Casimir bounds for Mn₈Fe₈ as a 16-site fragment of the simple cubic lattice

Sites 1, 2, 5, 6, 11, 12, 15, 16 are Mn³⁺ (s = 2); sites 3, 4, 7, 8, 9, 10, 13, 14 are Fe³⁺ (s = 5/2). H = Σ J Sᵢ·Sⱼ over 22 bonds (model values, cm⁻¹):
J = 60 on 3–9, 4–10, 7–13, 8–14
J = 30 on 3–6, 4–5, 5–8, 6–7, 9–12, 10–11, 11–14, 12–13
J = 20 on 1–2, 5–11, 6–12, 15–16
J = −8 on 1–5, 2–6, 5–6, 11–12, 11–15, 12–16
Bound E₀, the lowest of its 6.6×10¹¹ energies, by splitting H into solvable pieces.

Bounds, including those in the coupled state's steps, are rounded outwards (lower ones down, upper ones up). Gaps, the slack and its shares come from the printed numbers.

If H is a sum of pieces, E₀ is at least the sum of their lowest eigenvalues. S(A) sums the spins on the sites A, so S(A)² = Σ s(s+1) + 2Σ Sᵢ·Sⱼ. Two such spins of sizes a and b, coupled to c (written a ⊗ b → c), have S(A)·S(B) = [c(c+1) − a(a+1) − b(b+1)]/2. Images are under the 16 symmetries generated by (4 8)(10 14), (1 2)(3 4)(5 6)(7 8)(9 10)(11 12)(13 14)(15 16) and (1 15)(2 16)(3 9)(4 10)(5 11)(6 12)(7 13)(8 14).

Minimizing each bond, E₀ ≥ −4×20×2×(2 + 1) − 6×8×2×2 − 8×30×2×(5/2 + 1) − 4×60×(5/2)×(5/2 + 1) = −4452. That would need S₅·S(4,8,11) = −2×7 − 6 = −20, below its minimum −16.

A star is a site with some of its neighbours. A linear program shares the couplings among stars:
  30 S₃·S(6,9) ≥ −30×(5/2)×(9/2 + 1) = −412.5 [8 images]
  20 S₁·S₂ ≥ −20×2×(2 + 1) = −120; likewise S₁₅·S₁₆
  −8 S₁·S₅ ≥ −8×2×2 = −32; likewise S₂·S₆, S₁₁·S₁₅ and S₁₂·S₁₆
  −8 S₅·S₆ ≥ −8×2×2 = −32; likewise S₁₁·S₁₂
  20 S₅·S₁₁ ≥ −20×2×(2 + 1) = −120; likewise S₆·S₁₂
Pairs in several pieces get their full J: 2×30 = 60 on 3–9 (and pairs equivalent by symmetry). So E₀ ≥ −8×412.5 − 2×120 − 4×32 − 2×32 − 2×120 = −3972. Bicliques such as S(1,6)·S(2,5) gain nothing.

S(A)², S(B)² and S(A)·S(B) commute, so mixed pieces are solvable too, bonded or not:
  30 S₃·S(6,9) ≥ −30×(5/2)×(9/2 + 1) = −412.5 [8 images]
  −4 S₅·S(1,2) + 5 S(1,2)² is least at 2 ⊗ 0 → 2: −4×0 + 5×0 = 0 [4 images]
  −4 S₅·S(1,6) + 2 S(1,6)² is least at 2 ⊗ 2 → 4: −4×4 + 2×6 = −4 [4 images]
  20 S₅·S₁₁ ≥ −20×2×(2 + 1) = −120; likewise S₆·S₁₂
Pairs in several pieces get their full J: 2×10 = 20 on 1–2; −2×4 = −8 on 1–5, 5–6; 4 − 4 = 0 on 1–6; 2×30 = 60 on 3–9 (and pairs equivalent by symmetry). Subtract the squares' s(s+1) terms, 56×6 = 336. So E₀ ≥ −8×412.5 − 4×4 − 2×120 − 336 = −3892.

Any state's mean energy bounds E₀ from above. A collinear state with 2, 3, 4, 7, 8, 11, 12, 15 down frustrates 2–6, 12–16 and gives −4×375 − 8×150 − 4×80 − 4×32 + 2×32 = −3084. In a coupled state Sᵢ acts as gᵢS(A) (projection theorem), with g = 1 at first. Joining A to B adds the energy K times the product S(A)·S(B), where K = Σ J gᵢgⱼ over the bonds between them:
  Align S(5,10) to 9/2: g = 4/9 for s = 2 and 5/9 for s = 5/2.
  Align S(6,9) to 9/2: g = 4/9 for s = 2 and 5/9 for s = 5/2.
  Align S(7,12) to 9/2: g = 4/9 for s = 2 and 5/9 for s = 5/2.
  Align S(8,11) to 9/2: g = 4/9 for s = 2 and 5/9 for s = 5/2.
  S₁₅ with S₁₆, 2 ⊗ 2 → 0: product (0 − 6 − 6)/2 = −6, K = 20, energy −120.
  S₄ with S(5,10), 5/2 ⊗ 9/2 → 2: product (6 − 8.75 − 24.75)/2 = −13.75, K = 30×(4/9) + 60×(5/9) = 140/3, energy −1925/3; g scales by (8.75 − 13.75)/6 = −5/6 and 11/6.
  S(8,11) with S₁₄, 9/2 ⊗ 5/2 → 2: product (6 − 24.75 − 8.75)/2 = −13.75, K = 60×(5/9) + 30×(4/9) = 140/3, energy −1925/3; g scales by (24.75 − 13.75)/6 = 11/6 and −5/6.
  S₃ with S(6,9), 5/2 ⊗ 9/2 → 2: product (6 − 8.75 − 24.75)/2 = −13.75, K = 30×(4/9) + 60×(5/9) = 140/3, energy −1925/3; g scales by (8.75 − 13.75)/6 = −5/6 and 11/6.
  S(3,6,9) with S(7,12), 2 ⊗ 9/2 → 5/2: product (8.75 − 6 − 24.75)/2 = −11, K = 30×(5/9)×(22/27) + 20×(4/9)×(22/27) + 30×(4/9)×(55/54) = 8360/243, energy < −378.43; g scales by (6 − 11)/8.75 = −4/7 and 11/7.
  S(3,6,7,9,12) with S₁₃, 5/2 ⊗ 5/2 → 0: product (0 − 8.75 − 8.75)/2 = −8.75, K = 60×(55/63) + 30×(44/63) = 220/3, energy −1925/3.
  S(4,5,10) with S(8,11,14), 2 ⊗ 2 → 0: product (0 − 6 − 6)/2 = −6, K = 2×30×(22/27)×(55/54) + 20×(22/27)×(22/27) = 45980/729, energy < −378.43.
  S₁ with S₂, 2 ⊗ 2 → 0: product (0 − 6 − 6)/2 = −6, K = 20, energy −120.
So E₀ ≤ −2×120 − 4×1925/3 − 2×378.43 < −3563.5, with S = 0.

method | certified E₀ | relative gap to −3692.9
22 bonds | ≥ −4452.0 | 21%
+ 116 stars | ≥ −3972.0 | 7.6%
+ 7 bicliques | ≥ −3972.0 | 7.6%
18 pieces as above | ≥ −3892.0 | 5.4%
best mixed pieces found on pairs, ≤ 6 connected sites, stars or bicliques (0.6 s) | ≥ −3888.9 | 5.3%
SDP, ⟨O†O⟩ ≥ 0 for O linear in the spins (23 moments, <0.1 s) | ≥ −4476.6 | 21%
SDP, O quadratic (861 moments, 2 s) | ≥ −3704.6 | 0.32%
collinear | ≤ −3084.0 | 16%
coupled | ≤ −3563.5 | 3.5%
matrix-product state (80 multiplets kept, S = 0, 5 s) | ≤ −3692.9 | 0

Uncertified ⟨Sᵢ·Sⱼ⟩, averaged over images, in the matrix-product state (coupled state in brackets): −5.82 (−6.00) on 1–2, 1.38 (0.00) on 1–5, −5.47 (−5.55) on 3–6, −7.92 (−7.64) on 3–9, 1.49 (0.00) on 5–6, −4.46 (−3.98) on 5–11. The last split's slack, −3692.9 + 3892 = 199.1, divides among its pieces by how far their means in that state (from unrounded correlations) exceed their minima:
piece | mean | minimum | share with images
30 S₃·S(6,9) | −401.7 | −412.5 | 43%
20 S₅·S₁₁ | −89 | −120 | 31%
−4 S₅·S(1,6) + 2 S(1,6)² | 7.4 | −4 | 23%
−4 S₅·S(1,2) + 5 S(1,2)² | 1.4 | 0 | 3%